The first heavy-hole miniband of a Ge/SiGe superlattice with five layers in 16.8 nm

At zero in-plane momentum, a heavy hole's envelope u(z) has H = −(d/dz) p (d/dz) + V, with p = (38.1/m) meV nm² for a relative mass m. These model layers repeat without end:

layer | material | d (nm) | V (meV) | m
1 | Si0.3Ge0.7 | 0.8 | 210 | 0.22
2 | Ge | 5 | 0 | 0.2
3 | Si0.3Ge0.7 | 2 | 210 | 0.22
4 | Ge | 7 | 0 | 0.2
5 | Si0.15Ge0.85 | 2 | 100 | 0.21

Enclose miniband 1 for all Bloch vectors, in meV.

All bounds are rounded outwards (lower ones down, upper ones up). Widths, gaps and percentages come from the printed bounds.

A free (Neumann) cut lets u jump, so it can only lower the levels. A hard (Dirichlet) one forces u = 0, and can only raise them. Neither leaves any dependence on the Bloch vector. Cutting all five interfaces leaves boxes with levels V + p(jπ/d)², from j = 0 if free and j = 1 if hard. Here p ≈ 173.2, 190.5, 173.2, 190.5, 181.4 and pπ²/d² ≈ 2671, 75.2, 427, 38.4, 448. Rounded outwards, the free levels start 0, 0 and the hard ones 39, 76.

Cutting through the middles of layers 1 and 3 leaves two wells.

between layers | lowest free levels ≥ | lowest hard levels ≤
1 and 3 | 26.58 | 48.65
3 and 1 | 19.68, 74.42 | 22.39, 87.64

Sorted, these put miniband 1 in [19.68, 22.39] and miniband 2 above 26.58, which proves a gap between them.

Each level is certified by a count. A layer's solution with end values u and w gives ⟨H − E⟩ = a(u² + w²) − 2buw, where q = √(|E − V|/p), a = pq cot qd and b = pq/sin qd (hyperbolic if E < V). Adding these forms gives an exact Schur complement, a cyclic matrix in which neighbouring interfaces couple by −b (the last by +b if u is antiperiodic). So the levels below E number Σ ⌊qd/π⌋, over layers with E > V, plus that matrix's negative pivots (Wittrick–Williams).

By Floquet theory the bottom of miniband 1 is the first periodic level. At E = 20.49, with p and q unrounded in the later columns:

layer | E − V | q | qd | a | b
1 | −189.51 | 1.0461 | 0.837 | 264.801 | 193.132
2 | 20.49 | 0.3280 | 1.640 | −4.319 | 62.626
3 | −189.51 | 1.0461 | 2.092 | 186.767 | 45.410
4 | 20.49 | 0.3280 | 2.296 | −55.345 | 83.465
5 | −79.51 | 0.6620 | 1.324 | 138.406 | 68.782

From the interface before layer 1, the diagonal is 403.207, 260.482, 182.448, 131.422, 83.061 and the corner entry −68.782. These rounded entries have pivots 403, 168, 159, 118, 0.066, of the same signs as the exact ones, so the count is 0 + 0 = 0 and the bottom is above 20.49.

The top of miniband 1 is the first antiperiodic level. At E = 20.96:

layer | E − V | q | qd | a | b
1 | −189.04 | 1.0448 | 0.836 | 264.686 | 193.185
2 | 20.96 | 0.3317 | 1.659 | −5.557 | 63.433
3 | −189.04 | 1.0448 | 2.090 | 186.564 | 45.475
4 | 20.96 | 0.3317 | 2.322 | −58.999 | 86.451
5 | −79.04 | 0.6600 | 1.320 | 138.151 | 68.889

From the interface before layer 1, the diagonal is 402.837, 259.129, 181.007, 127.565, 79.152 and the corner entry 68.889. These rounded entries have pivots 403, 166, 157, 114, −0.14, of the same signs as the exact ones, so the count is 0 + 1 = 1 and the top is below 20.96.

Bisecting on the same count gives the levels for each choice of cut:

cut at | bottom ≥ | top ≤ | excess over the last row's width | time
every interface | 0 | 39 | 8323% | –
every barrier | 19.68 | 22.39 | 485% | 0.2 s
middle of layer 1 only | 20.484 | 21.232 | 62% | 71 ms on average
middle of layer 2 only | 20.491 | 20.955 | 0.22% | –
middle of layer 3 only | 19.81 | 21.85 | 341% | –
middle of layer 4 only | 19.0 | 36.3 | 3637% | –
middle of layer 5 only | 17.79 | 23.45 | 1122% | –
no cut | 20.492 | 20.955 | – | 55 ms

The free cut in layer 3 loses about 0.68 at the bottom. Adding γu² just after it and subtracting γu² just before it changes nothing in the uncut crystal, but makes the bound 20.282 at γ = 51, 20.492 at γ = 100 and −51.552 at γ = 200 meV nm. These γ are chosen from the uncut crystal's edge state, as about half, once and twice its p(du/dz)/u ≈ 102 there.

With no cut, the bottom is also at most 20.493 and the top at least 20.954, so the width lies in [0.461, 0.463]. Miniband 2 starts in [36.304, 36.305], so the gap above lies in [15.349, 15.351].